Five spins coupled to two boson modes

X and Z are Pauli matrices, a string is a product of them, and a₁ and a₂ annihilate bosons. Enclose the lowest eigenvalue E₀ of
  (a) H = Z₁Z₂ + Z₄Z₅ − 3X₁ − 4X₂ − X₃ − 4X₄ − 2X₅ + a₁†a₁ + (a₁ + a₁†)(Z₁ + Z₂ + Z₃) + a₂†a₂ + (a₂ + a₂†)(−Z₂ + Z₃ − Z₄ + Z₅)
  (b) H = Z₁Z₂ + Z₄Z₅ − X₁ − X₂ − 3X₃ − 4X₄ − X₅ + 4a₁†a₁ + (a₁ + a₁†)(Z₁ + Z₂ + 2Z₃) + a₂†a₂ + (a₂ + a₂†)(Z₂ + Z₃ + 2Z₄ + Z₅)
  (c) H = Z₁Z₂ − Z₄Z₅ − 2X₁ − 2X₂ − 2X₃ − 3X₄ − 2X₅ + a₁†a₁ + (a₁ + a₁†)(Z₁ + 2Z₂ + Z₃) + a₂†a₂ + (a₂ + a₂†)(Z₂ + 2Z₃ + Z₄ + Z₅)

Bounds are rounded outwards (lower ones down, upper ones up). Percentages come from the rounded numbers as printed.

(a) A mode of frequency ω that couples to a spin operator Q has ωa†a + (a + a†)Q = ω(a + Q/ω)†(a + Q/ω) − Q²/ω. The first term is nonnegative, and is dropped. Here Q²/ω is
  (Z₁ + Z₂ + Z₃)²/1 = 3 + 2Z₁Z₂ + 2Z₁Z₃ + 2Z₂Z₃, for a₁
  (−Z₂ + Z₃ − Z₄ + Z₅)²/1 = 4 − 2Z₂Z₃ + 2Z₂Z₄ − 2Z₂Z₅ − 2Z₃Z₄ + 2Z₃Z₅ − 2Z₄Z₅, for a₂
so H ≥ −7 + K, with K = −Z₁Z₂ + 3Z₄Z₅ − 3X₁ − 4X₂ − X₃ − 4X₄ − 2X₅ − 2Z₁Z₃ − 2Z₂Z₄ + 2Z₂Z₅ + 2Z₃Z₄ − 2Z₃Z₅. On any set of mutually anticommuting strings P, Σ⟨P⟩² ≤ 1, because the operator Σ⟨P⟩P has the mean Σ⟨P⟩² and squares to that same number. These inequalities can be added with weights. The weighted sets
  1 × {Z₁Z₂, X₁}
  2 × {X₁, Z₁Z₃}
  2 × {X₂, Z₂Z₄}
  1 × {X₃, Z₃Z₄}
  1 × {X₄, Z₃Z₄}
  2 × {X₂, Z₂Z₅}
  2 × {X₅, Z₃Z₅}
  3 × {Z₄Z₅, X₄}
add up to ⟨Z₁Z₂⟩² + 3⟨Z₄Z₅⟩² + 3⟨X₁⟩² + 4⟨X₂⟩² + ⟨X₃⟩² + 4⟨X₄⟩² + 2⟨X₅⟩² + 2⟨Z₁Z₃⟩² + 2⟨Z₂Z₄⟩² + 2⟨Z₂Z₅⟩² + 2⟨Z₃Z₄⟩² + 2⟨Z₃Z₅⟩² ≤ 14. By Cauchy–Schwarz, with each squared coupling divided by its coefficient in that sum,
  ⟨K⟩² ≤ 14·(1 + 9/3 + 9/3 + 16/4 + 1 + 16/4 + 4/2 + 4/2 + 4/2 + 4/2 + 4/2 + 4/2) = 392,
so E₀ ≥ −7 − 14√2 ≥ −26.7990.

For an upper bound, give the spins (⟨Z⟩, ⟨X⟩) = (0.6, 0.8), (−0.8, 0.6), (1, 0), (−0.96, 0.28), (0.96, 0.28), so that ⟨Q⟩ is 0.8 for a₁ and 3.72 for a₂. A coherent state with a = −⟨Q⟩/ω adds −⟨Q⟩²/ω, and ⟨H⟩ = 0.6·(−0.8) + (−0.96)·0.96 − 3·0.8 − 4·0.6 − 4·0.28 − 2·0.28 − 0.64 − 13.8384 = −22.36.

Hence −26.7990 ≤ E₀ ≤ −22.36, a gap of 20% of the trial energy's depth below the mean over all spin states with no bosons (at 0).

(b) Here Q²/ω is
  (Z₁ + Z₂ + 2Z₃)²/4 = 3/2 + (1/2)Z₁Z₂ + Z₁Z₃ + Z₂Z₃, for a₁
  (Z₂ + Z₃ + 2Z₄ + Z₅)²/1 = 7 + 2Z₂Z₃ + 4Z₂Z₄ + 2Z₂Z₅ + 4Z₃Z₄ + 2Z₃Z₅ + 4Z₄Z₅, for a₂
so H ≥ −17/2 + K, with K = (1/2)Z₁Z₂ − 3Z₄Z₅ − X₁ − X₂ − 3X₃ − 4X₄ − X₅ − Z₁Z₃ − 3Z₂Z₃ − 4Z₂Z₄ − 2Z₂Z₅ − 4Z₃Z₄ − 2Z₃Z₅. The weighted sets
  1 × {Z₁Z₂, X₁}
  2 × {X₁, Z₁Z₃}
  4 × {X₂, Z₂Z₃}
  2 × {X₃, Z₂Z₃}
  8 × {X₄, Z₂Z₄}
  6 × {X₃, Z₃Z₄}
  2 × {X₄, Z₃Z₄}
  4 × {X₅, Z₂Z₅}
  4 × {X₃, Z₃Z₅}
  6 × {Z₄Z₅, X₄}
add up to ⟨Z₁Z₂⟩² + 6⟨Z₄Z₅⟩² + 3⟨X₁⟩² + 4⟨X₂⟩² + 12⟨X₃⟩² + 16⟨X₄⟩² + 4⟨X₅⟩² + 2⟨Z₁Z₃⟩² + 6⟨Z₂Z₃⟩² + 8⟨Z₂Z₄⟩² + 4⟨Z₂Z₅⟩² + 8⟨Z₃Z₄⟩² + 4⟨Z₃Z₅⟩² ≤ 39. By Cauchy–Schwarz,
  ⟨K⟩² ≤ 39·((1/4)/1 + 9/6 + 1/3 + 1/4 + 9/12 + 16/16 + 1/4 + 1/2 + 9/6 + 16/8 + 4/4 + 16/8 + 4/4) = 481,
so E₀ ≥ −17/2 − √481 ≥ −30.4318.

For an upper bound, give the spins (⟨Z⟩, ⟨X⟩) = (−0.6, 0.8), (−1, 0), (−0.96, 0.28), (−0.96, 0.28), (−1, 0), so that ⟨Q⟩ is −3.52 for a₁ and −4.88 for a₂. Then ⟨H⟩ = (−0.6)·(−1) + (−0.96)·(−1) − 0.8 − 3·0.28 − 4·0.28 − 0.25·12.3904 − 23.8144 = −28.112.

Hence −30.4318 ≤ E₀ ≤ −28.112, a gap of 8.3% of the trial energy's depth below the mean over all spin states with no bosons (at 0).

(c) Here Q²/ω is
  (Z₁ + 2Z₂ + Z₃)²/1 = 6 + 4Z₁Z₂ + 2Z₁Z₃ + 4Z₂Z₃, for a₁
  (Z₂ + 2Z₃ + Z₄ + Z₅)²/1 = 7 + 4Z₂Z₃ + 2Z₂Z₄ + 2Z₂Z₅ + 4Z₃Z₄ + 4Z₃Z₅ + 2Z₄Z₅, for a₂
so H ≥ −13 + K, with K = −3Z₁Z₂ − 3Z₄Z₅ − 2X₁ − 2X₂ − 2X₃ − 3X₄ − 2X₅ − 2Z₁Z₃ − 8Z₂Z₃ − 2Z₂Z₄ − 2Z₂Z₅ − 4Z₃Z₄ − 4Z₃Z₅. The weighted sets
  3 × {Z₁Z₂, X₁}
  2 × {X₁, Z₁Z₃}
  5 × {X₂, Z₂Z₃}
  3 × {X₃, Z₂Z₃}
  2 × {X₄, Z₂Z₄}
  1 × {X₃, Z₃Z₄}
  3 × {X₄, Z₃Z₄}
  2 × {X₅, Z₂Z₅}
  1 × {X₃, Z₃Z₅}
  3 × {X₅, Z₃Z₅}
  3 × {Z₄Z₅, X₄}
add up to 3⟨Z₁Z₂⟩² + 3⟨Z₄Z₅⟩² + 5⟨X₁⟩² + 5⟨X₂⟩² + 5⟨X₃⟩² + 8⟨X₄⟩² + 5⟨X₅⟩² + 2⟨Z₁Z₃⟩² + 8⟨Z₂Z₃⟩² + 2⟨Z₂Z₄⟩² + 2⟨Z₂Z₅⟩² + 4⟨Z₃Z₄⟩² + 4⟨Z₃Z₅⟩² ≤ 28. By Cauchy–Schwarz,
  ⟨K⟩² ≤ 28·(9/3 + 9/3 + 4/5 + 4/5 + 4/5 + 9/8 + 4/5 + 4/2 + 64/8 + 4/2 + 4/2 + 16/4 + 16/4) = 9051/10,
so E₀ ≥ −43.0849.

For an upper bound, give the spins (⟨Z⟩, ⟨X⟩) = (−0.96, 0.28), (−1, 0), (−1, 0), (−0.96, 0.28), (−0.96, 0.28), so that ⟨Q⟩ is −3.96 for a₁ and −4.92 for a₂. Then ⟨H⟩ = (−0.96)·(−1) − (−0.96)·(−0.96) − 2·0.28 − 3·0.28 − 2·0.28 − 15.6816 − 24.2064 = −41.8096.

Hence −43.0849 ≤ E₀ ≤ −41.8096, a gap of 3.1% of the trial energy's depth below the mean over all spin states with no bosons (at 0).